Partition function of an Ising spin glass on a random cubic graph

Spins σ = ±1 on sites a to h have H = −ΣJσσ′ over 12 bonds.
J = 1: ab, bf, bh, ce, cg, gh
J = −1: cd, eg, fh
J = −2: ad, af, de
Bound ln Z at kT = 2.

Bounds are rounded outwards (lower ones down, upper ones up), and the gaps between them come from the printed numbers.

As a trial state, keep only the tree ad, af, bh, cd, de, fh, gh. Correlations multiply along it, with t₁ = tanh(1/2) = 0.4621 and t₂ = tanh(1) = 0.7616, so the other bonds' J⟨σσ⟩ are: ab via fh, t₁²t₂; bf via h, −t₁²; ce via d, t₁t₂; cg via dafh, t₁³t₂²; eg via dafh, −t₁²t₂³. Gibbs–Bogoliubov adds (−t₁² + t₁t₂ + t₁²t₂ + t₁³t₂² − t₁²t₂³)/T to 8 ln 2 + 3 ln cosh(1) + 4 ln cosh(1/2), so ln Z ≥ 7.458. Retuning the tree's correlations gives 7.546, with cd moving most, to −0.76.

If a random tree contains each bond with probability ρ, then H is the mean of tree models with couplings J/ρ, and convexity bounds ln Z from above. With the two trees
ad, af, bf, cd, ce, fh, gh
ab, ad, af, bh, cg, de, eg
equally likely, ln Z ≤ 8 ln 2 + (13/2) ln cosh(1) + (1/2) ln cosh(2) ≤ 9.028. Weighting all spanning trees by Π|J| makes ρ = |J| times the effective resistance: about 0.46 on bf, ce; about 0.49 on ab, cd; about 0.52 on eg, fh; about 0.55 on bh, cg; 57/83 on gh; about 0.71 on af, de; 70/83 on ad. The unrounded values give 9.025.

Any n sites can hold Σρ ≤ n − 1, and within that limit the best ρ evens out |J|/ρ. The densest part is the whole graph, with Σ|J| = 15 for seven tree bonds. So ln Z ≤ 8 ln 2 + 7 ln cosh(15/14) ≤ 8.970, whatever the signs.

Splitting Z by the relative signs of some spins merges them into one, which feels the sum of their fields. Each line bounds one branch's ln Z with its own best ρ, after any constant ΣJσσ′/T among the merged spins.
b = f: field −a; 1/2 + 7 ln 2 + 4 ln cosh(1) + 2 ln cosh(1/2) ≤ 7.3274
b = −f: field 3a + 2h; −1/2 + 7 ln 2 + ln cosh(3/2) + 5 ln cosh(11/10) ≤ 7.7672
b = f = a: field −2d; 6 ln 2 + 4 ln cosh(1) + ln cosh(1/2) ≤ 6.0142
b = f = −a: field 2d; 1 + 6 ln 2 + 4 ln cosh(1) + ln cosh(1/2) ≤ 7.0142
b = −f = a: field −2d + 2h; 1 + 6 ln 2 + 5 ln cosh(11/10) ≤ 7.7186
b = −f = −a: field 2d + 2h; −2 + 6 ln 2 + 5 ln cosh(11/10) ≤ 4.7186
b = f = a = e: field c − 4d − g; 5 ln 2 + ln cosh(2) + 2 ln cosh(1) + ln cosh(1/2) ≤ 5.779
b = f = a = −e: field −c + g; 5 ln 2 + 2 ln cosh(3/4) + 2 ln cosh(1/2) ≤ 4.223
b = f = −a = e: field c − g; 1 + 5 ln 2 + 2 ln cosh(3/4) + 2 ln cosh(1/2) ≤ 5.223
b = f = −a = −e: field −c + 4d + g; 1 + 5 ln 2 + ln cosh(2) + 2 ln cosh(1) + ln cosh(1/2) ≤ 6.779
b = −f = a = e: field c − 4d − g + 2h; 1 + 5 ln 2 + ln cosh(2) + 3 ln cosh(7/6) ≤ 7.489
b = −f = a = −e: field −c + g + 2h; 1 + 5 ln 2 + 3 ln cosh(1) + ln cosh(1/2) ≤ 5.888
b = −f = −a = e: field c − g + 2h; −2 + 5 ln 2 + 3 ln cosh(1) + ln cosh(1/2) ≤ 2.888
b = −f = −a = −e: field −c + 4d + g + 2h; −2 + 5 ln 2 + ln cosh(2) + 3 ln cosh(7/6) ≤ 4.489
The table sums Z over these branches and those of further splits, giving each its own retuned tree for the lower bound. The spins are picked greedily for the upper bound, in an untimed search. Gaps are relative to ln Z − 8 ln 2, which by enumeration is 2.155.
spins merged | ln Z ≥ | ln Z ≤ | gap | time
bf | 7.611 | 8.265 | 30% | 0.05 s
bfa | 7.612 | 8.265 | 30% | 0.1 s
bfae | 7.638 | 8.220 | 27% | 0.2 s
bfaeg | 7.699 | 7.705 | 0.28% | 0.08 s

Of four rings of 3 bonds, abf, bfh and ceg are frustrated; of two rings of 4 bonds, cdeg is frustrated. Enumeration gives the levels −11 (×2), −9 (×6), −7 (×18), −5 (×28), … and ln Z = 7.700. Bethe's choice ρ = 1 gives 7.928, which the bounds already show to be too high. At other temperatures, without branching, ln Z is bounded as follows.
T | tree ≥ | exact | reweighted ≤
8 | 5.67 | 5.70 | 5.80
4 | 6.05 | 6.15 | 6.51
1 | 12.11 | 12.17 | 15.79
1/2 | 22.74 | 22.75 | 30.70